Consistent marginals for a spin-1 Heisenberg strip with two sites and two triangles per cell

Each cell n ∈ ℤ has spins aₙ and bₙ of length 1 (ħ = 1), and

H = Σₙ [aₙ·bₙ + aₙ·aₙ₊₁ + aₙ·bₙ₊₁ + bₙ·aₙ₊₁].

Bound the ground-state energy per cell, e, by requiring a cluster's density matrix to look translation invariant.

Gaps and percentages come from the printed, rounded numbers, unless stated otherwise.

On the consecutive sites b₁, a₂, b₂, a₃, b₃ (written b₁…b₃), sharing each term equally among its copies gives

K = (1/2) (a₂·b₂ + a₃·b₃ + b₁·a₂ + b₂·a₃) + a₂·a₃ + a₂·b₃,

whose translates add up to H. The lowest sectors of K begin at −3 for total spin 0 (6 multiplets), −3.431 for 1 (15) and −3.454 for 2 (15). So e ≥ −3.454 (bounds are verified and rounded outwards). Averaged over translations, the true state has the same reduced density matrix (marginal) on b₁a₂b₂ and b₂a₃b₃, and minimizing ⟨K⟩ under that condition raises the bound to −3.301. To see what matters, each row below requires one more operator to have the same mean on all its copies in the cluster. Each was picked for its gain and simplicity, from up to 13 tried at that step.

operator | copies' means in the previous optimal density matrix | e ≥ | part of the full gain so far | lost if only this row is dropped (from unrounded values)
bₙ·bₙ₊₁ | 0.58, 0.81 | −3.430 | 16% | 26%
(aₙ·bₙ)² | 1.44, 1.00 | −3.385 | 45% | 6%
{bₙ·bₙ₊₁, bₙ₊₁·aₙ₊₁} (anticommutator) | −1.28, −2.01 | −3.353 | 66% | 0.1%
{bₙ·aₙ₊₁, aₙ₊₁·bₙ₊₁} (anticommutator) | 1.12, −0.19 | −3.333 | 79% | 19%
bₙ·aₙ₊₁ | −1.25, −1.42 | −3.322 | 86% | 6%
{aₙ₊₁·bₙ, bₙ·bₙ₊₁} (anticommutator) | −1.14, −1.53 | −3.305 | 97% | 4%
(bₙ·aₙ₊₁)² | 2.27, 2.14 | −3.302 | 99% | 1%

The multipliers of these conditions add terms that cancel between translates. Rounded, they give the certificate

K′ = 0.5 a₂·b₂ + 0.5 a₃·b₃ + a₂·a₃ + a₂·b₃ + 0.72 b₁·a₂ + 0.28 b₂·a₃ − 0.27 b₁·b₂ + 0.27 b₂·b₃ + 0.1 (a₂·b₂)² − 0.1 (a₃·b₃)² − 0.01 {b₁·b₂, b₂·a₂} + 0.01 {b₂·b₃, b₃·a₃} + 0.05 {b₁·a₂, a₂·b₂} − 0.05 {b₂·a₃, a₃·b₃} + 0.04 {a₂·b₁, b₁·b₂} − 0.04 {a₃·b₂, b₂·b₃} + 0.02 (b₁·a₂)² − 0.02 (b₂·a₃)².

The lowest sectors of K′ begin at −3.3112 for total spin 1, −3.300 for 2 and −3.3105 for 3. So e ≥ −3.312. The last row's −3.302 uses the multipliers before rounding, and the full −3.301 uses all the conditions, in separate certificates.

Matrix-product states of bond dimension χ give e ≤ −2.644 (χ = 2), −2.906 (χ = 4), −2.957 (χ = 8), −2.979 (χ = 16) and −2.986 (χ = 32). The best product state found has −2.250, so the correlation energy is about 0.736. The table's three lower bounds impose no condition, equal means for the terms of H, and equal marginals. The gap from the third to −2.986 is given relative to the correlation energy.

best cluster tried of each length | states | no condition | terms of H | marginals | gap | time
a₁…b₂ | 81 | −4 | −4 | −4 | 138% | 0.4 s
b₁…b₃ | 243 | −3.454 | −3.436 | −3.301 | 43% | 0.08 s
a₁…b₃ | 729 | −3.366 | −3.219 | −3.196 | 29% | 0.3 s
b₁…b₄ | 2187 | −3.314 | −3.211 | −3.137 | 21% | 0.6 s
a₁…b₄ | 6561 | −3.303 | −3.163 | −3.119 | 18% | 9 s

Hence −3.119 ≤ e ≤ −2.986. The lower bound comes from the marginals on a₁…b₄, by a separate certificate that is not printed. On a₁…b₄, operators outside H close 25% of the gap left at −3.163.

uncertified mean (a selection) | optimum on 5 spins | on 8 | trial state
aₙ·bₙ | −0.362 | −0.282 | −0.461
aₙ·aₙ₊₁ | −0.229 | −0.334 | −0.137
aₙ·bₙ₊₁ | −1.429 | −1.252 | −1.193
bₙ·aₙ₊₁ | −1.280 | −1.252 | −1.194
bₙ·bₙ₊₁ | 0.602 | 0.532 | 0.598
(aₙ·bₙ)² | 1.430 | 1.338 | 1.481
{bₙ·bₙ₊₁, bₙ₊₁·aₙ₊₁} | −1.618 | −1.554 | −1.608
{bₙ·aₙ₊₁, aₙ₊₁·bₙ₊₁} | 0.957 | 0.597 | 0.954

The optimum has entropy 3.38 bits on b₁…b₃ but 3.56 on b₁a₂b₂, a drop that no translation-invariant state can have. On a₁…b₄ the drop is 2.2 bits.